A lower bound on the ²P° energy of Cr¹⁹⁺ from three moments of the distance between electrons

In Cr¹⁹⁺, N = 5 electrons move around a fixed nucleus of charge Z = 24. In atomic units their nonrelativistic Hamiltonian is H = Σ h_i + Σ 1/r_ij, with h = −½∇² − Z/r and the second sum over the 10 pairs. We bound E, the lowest energy with total spin S = 1/2, orbital angular momentum L = 1 and odd parity, in the continuum and not just in a basis set. H conserves those and the z components of S and L, so we fix them all. States and levels of H always mean those of this sector. Working is shown rounded, but the final bounds have been verified in interval arithmetic from the exact integrals. Bounds on E are rounded outwards, and the windows between them come from the printed numbers. Some other working uses unrounded values, so its last digits may not match, and a number printed as zero may only be small.

Shells and pairs
The levels of h are −Z²/2n², which is −288 for the K shell (1s) and −72 for the L shell (2s and 2p). Call everything orthogonal to them external, or X. There h ≥ −Z²/18 = −32.0. The lowest occupation of the shells is K²L³, with a one-electron energy of −(11/8)Z² = −792. It has two ²P° terms, from the configurations A = 1s² 2s² 2p and B = 1s² 2p³.

The mean of any function of r₁₂ in a pair state is a combination of the direct and exchange radial integrals F^k and G^k of its k-th Legendre component. For Z = 1 these are:
integral | r₁₂ | 1/r₁₂ | 1/r₁₂²
F⁰(1s,1s) | 35/16 | 5/8 | 2/3
F⁰(1s,2s) | 1007/162 | 17/81 | 0.09007
G⁰(1s,2s) | −896/19683 | 16/729 | 512/10935
F⁰(1s,2p) | 2549/486 | 59/243 | 0.08833
G¹(1s,2p) | −896/2187 | 112/2187 | 256/3645
F⁰(2s,2s) | 2167/256 | 77/512 | 4/105
F⁰(2s,2p) | 2001/256 | 83/512 | 17/420
G¹(2s,2p) | −837/256 | 45/512 | 3/56
F⁰(2p,2p) | 1815/256 | 93/512 | 11/210
F²(2p,2p) | −165/256 | 45/512 | 2/21

They scale as 1/Z, Z and Z². Here are the pair states at Z = 24, with the mean number of pairs that the ²P° terms have in each.
pair | number in A | number in B | integrals | ⟨r₁₂⟩ | ⟨1/r₁₂⟩ | ⟨1/r₁₂²⟩
1s² ¹S | 1 | 1 | F⁰ | 0.09115 | 15.00 | 384.0
1s2s ¹S | 1 | 0 | F⁰ + G⁰ | 0.2571 | 5.564 | 78.85
1s2s ³S | 3 | 0 | F⁰ − G⁰ | 0.2609 | 4.510 | 24.91
1s2p ¹P° | 1/2 | 3/2 | F⁰ + (1/3)G¹ | 0.2128 | 6.237 | 64.36
1s2p ³P° | 3/2 | 9/2 | F⁰ − (1/3)G¹ | 0.2242 | 5.417 | 37.39
2s² ¹S | 1 | 0 | F⁰ | 0.3527 | 3.609 | 21.94
2s2p ¹P° | 1/2 | 0 | F⁰ + (1/3)G¹ | 0.2803 | 4.594 | 33.60
2s2p ³P° | 3/2 | 0 | F⁰ − (1/3)G¹ | 0.3711 | 3.188 | 13.03
2p² ¹S | 0 | 2/3 | F⁰ + (2/5)F² | 0.2847 | 5.203 | 52.11
2p² ³P | 0 | 3/2 | F⁰ − (1/5)F² | 0.3008 | 3.938 | 19.20
2p² ¹D | 0 | 5/6 | F⁰ + (1/25)F² | 0.2943 | 4.444 | 32.37
The pairs 2s² ¹S and 2p² ¹S have the same symmetry. The element between them, −G¹(2s,2p)/√3, is 0.07865 for r₁₂, −1.218 for 1/r₁₂ and −17.82 for 1/r₁₂². That is all that connects A and B, with a factor √6/3.

The upper bound
Summed over the pairs, the repulsion is 15.00 + 5.564 + 3·4.510 + (1/2)·6.237 + (3/2)·5.417 + 3.609 + (1/2)·4.594 + (3/2)·3.188 = 56.0 in A, likewise 61.8 in B, and −1.0 between them. The lower eigenvalue of that matrix is 55.9, so the hydrogenic state has the energy −736.1. With Z − q in place of Z in its orbitals, it has −(11/8)(Z² − q²) + 2.328(Z − q). That is least at q = 0.846, and gives E ≤ −737.1. Hydrogenic orbitals with the separate charges 23.7 for 1s, 22.6 for 2s and 21.8 for 2p, made orthogonal in order of n, give E ≤ −737.5 from A alone.

A first lower bound
Bazley's inequality says that 1/r₁₂ ≥ Π(Π r₁₂ Π)⁻¹Π for any projector Π on pair states. For each pair we may choose Π according to where the other electrons are, since that commutes with everything that acts on the pair. Take Π to project on the KK, KL or LL pair states, whichever makes the number of K electrons 2. The resulting Hamiltonian conserves the occupation of the shells. With two K electrons, each pair within the K and L shells keeps a repulsion of 1/⟨r₁₂⟩. The exception is 2s² ¹S with 2p² ¹S, whose 2 × 2 matrix has to be inverted. That gives them 3.021 and 3.744, with −0.8348 between them. All other pairs keep nothing.

In K²L³ the repulsion kept is 10.97 + 3.889 + 3·3.833 + (1/2)·4.698 + (3/2)·4.460 + 3.021 + (1/2)·3.568 + (3/2)·2.695 = 44.2 in A, likewise 48.4 in B, and −0.7 between them. The lower eigenvalue of that matrix is 44.1, which gives an energy of −747.9. In K²L²X, the K and L electrons must have spin 0 or 1. Of such terms, 1s² 2s² with 1s² 2p² ¹S keeps the least repulsion, 10.97 + 3.889 + 3·3.833 + 3.021 = 29.4 in 1s² 2s², likewise 32.8 in 1s² 2p², and −0.8 between them. The lower eigenvalue of that matrix is 29.2. In the same way, each other occupation that occurs in the sector has a floor under its energy.
occupation | one-electron energy ≥ | lowest term | repulsion kept | floor
K²L²X | −752.0 | 1s² 2s² with 1s² 2p² ¹S | 29.2 | −722.8
K²LX² | −712.0 | 1s² 2s ²S | 18.7 | −693.3
KL⁴ | −576.0 | – | 0 | −576.0
KL³X | −536.0 | – | 0 | −536.0
KL²X² | −496.0 | – | 0 | −496.0
L⁵ | −360.0 | – | 0 | −360.0
L⁴X | −320.0 | – | 0 | −320.0
L³X² | −280.0 | – | 0 | −280.0
Of the remaining occupations that symmetry doesn't rule out, K²X³ has the lowest floor, −661.0.
Every floor is higher, so E ≥ −747.9.

Spending the spare energy
The other occupations have energy to spare, and we can trade it for more repulsion in the lowest one. Write V = 1/r₁₂, W = Π(Π r₁₂ Π)⁻¹Π and Q = 1 − Π. Bazley's inequality loses Δ = ΠVΠ − W. For any operator Y, expanding (1 − r₁₂Y)†V(1 − r₁₂Y) ≥ 0 gives V ≥ Y + Y† − Y†r₁₂Y. With Y = (1 − τ)W + τVΠ, that is V ≥ ΠVΠ − (1 − τ)²Δ + τ(QVΠ + ΠVQ). The last term takes the pair out of Π, and we remove it by completing a square with any κ > 0:
V ≥ ΠVΠ − (1 − τ)²Δ − τ²σ²/κ − κQ, where σ² = ΠV²Π − (ΠVΠ)².
The best τ is Δκ/(Δκ + σ²), which recovers τΔ. In return, a pair that is outside Π now attracts with strength κ. We use this only where the other electrons' shells are those of K²L³ less a pair in Π, with its own κ and τ for KK, KL and LL pairs, and keep Bazley's inequality elsewhere.

For example, 1s2s ³S has Δ = 4.510 − 1/0.2609 = 0.677 and σ² = 24.91 − 4.510² = 4.57. For small κ a class of pairs recovers about κΔ²/σ². Summed over the pairs:
pairs | Δ | σ² | Δ²/σ² in A
KK | 4.03 | 159 | 0.10
KL | 5.91 in A, 6.62 in B | 86.4 in A, 74.4 in B | 0.40
LL | 1.84 in A, 2.76 in B, −0.313 between | 18.0 in A, 31.8 in B, −5.78 between | 0.19

Each other occupation pays for every pair whose removal leaves the same shells as removing a pair from K²L³. Its spare energy, the height of its floor above −747.9, has to cover both that payment and the gain in the bound.
occupation | spare energy | payment
K²L²X | 25.1 | 2κ_KL + 2κ_LL
K²LX² | 54.5 | κ_LL
KL⁴ | 171.9 | 4κ_KK + 6κ_KL
KL³X | 211.9 | κ_KK + 3κ_KL
KL²X² | 251.9 | κ_KL
L⁵ | 387.9 | 10κ_KK
L⁴X | 427.9 | 4κ_KK
L³X² | 467.9 | κ_KK

The occupation with the least to spare for each payment is K²L²X. A unit of its spare energy buys at first 0.40/2 = 0.20 from KL pairs or 0.19/2 = 0.094 from LL pairs. It pays nothing for KK pairs, so only the other occupations limit κ_KK. We optimize the prices in several forms, to two digits, and note which occupation has the least left over.
form | κ_KK | κ_KL | κ_LL | least left over | gain
all equal | 5.5 | 5.5 | 5.5 | K²L²X | 2.8
only KK pairs | 38 | 0 | 0 | L⁵ | 2.0
only KK and KL pairs | 26 | 10 | 0 | K²L²X | 4.0
only KK and LL pairs | 38 | 0 | 11 | K²L²X | 2.9
all free | 29 | 8.1 | 2.3 | K²L²X | 4.2

The proof
KK pairs: σ²/κ is 159/29 = 5.48, so take τ = 0.42 ≈ 4.03/(4.03 + 5.48). The loss is 0.58²·4.03 + 0.42²·5.48 = 2.32.
KL pairs: σ²/κ is 86.4/8.1 = 10.7, so take τ = 0.36 ≈ 5.91/(5.91 + 10.7). The loss is 0.64²·5.91 + 0.36²·10.7 = 3.80 in A, 3.90 in B.
LL pairs: σ²/κ is 18.0/2.3 = 7.82, so take τ = 0.19 ≈ 1.84/(1.84 + 7.82). The loss is 0.81²·1.84 + 0.19²·7.82 = 1.49 in A, 2.31 in B, −0.296 between.
So K²L³ keeps a repulsion of 48.4 in A, 53.3 in B and −0.7 between them, with the lower eigenvalue 48.3, for an energy of −743.7. After paying, the lowest other floors are −722.8 − 2·8.1 − 2·2.3 = −743.6 for K²L²X, −576.0 − 4·29 − 6·8.1 = −740.6 for KL⁴ and −693.3 − 2.3 = −695.6 for K²LX².

Result
−743.7 ≤ E ≤ −737.5. The window of 6.2 is 11% of the hydrogenic state's repulsion, where Bazley's inequality alone left 10.4.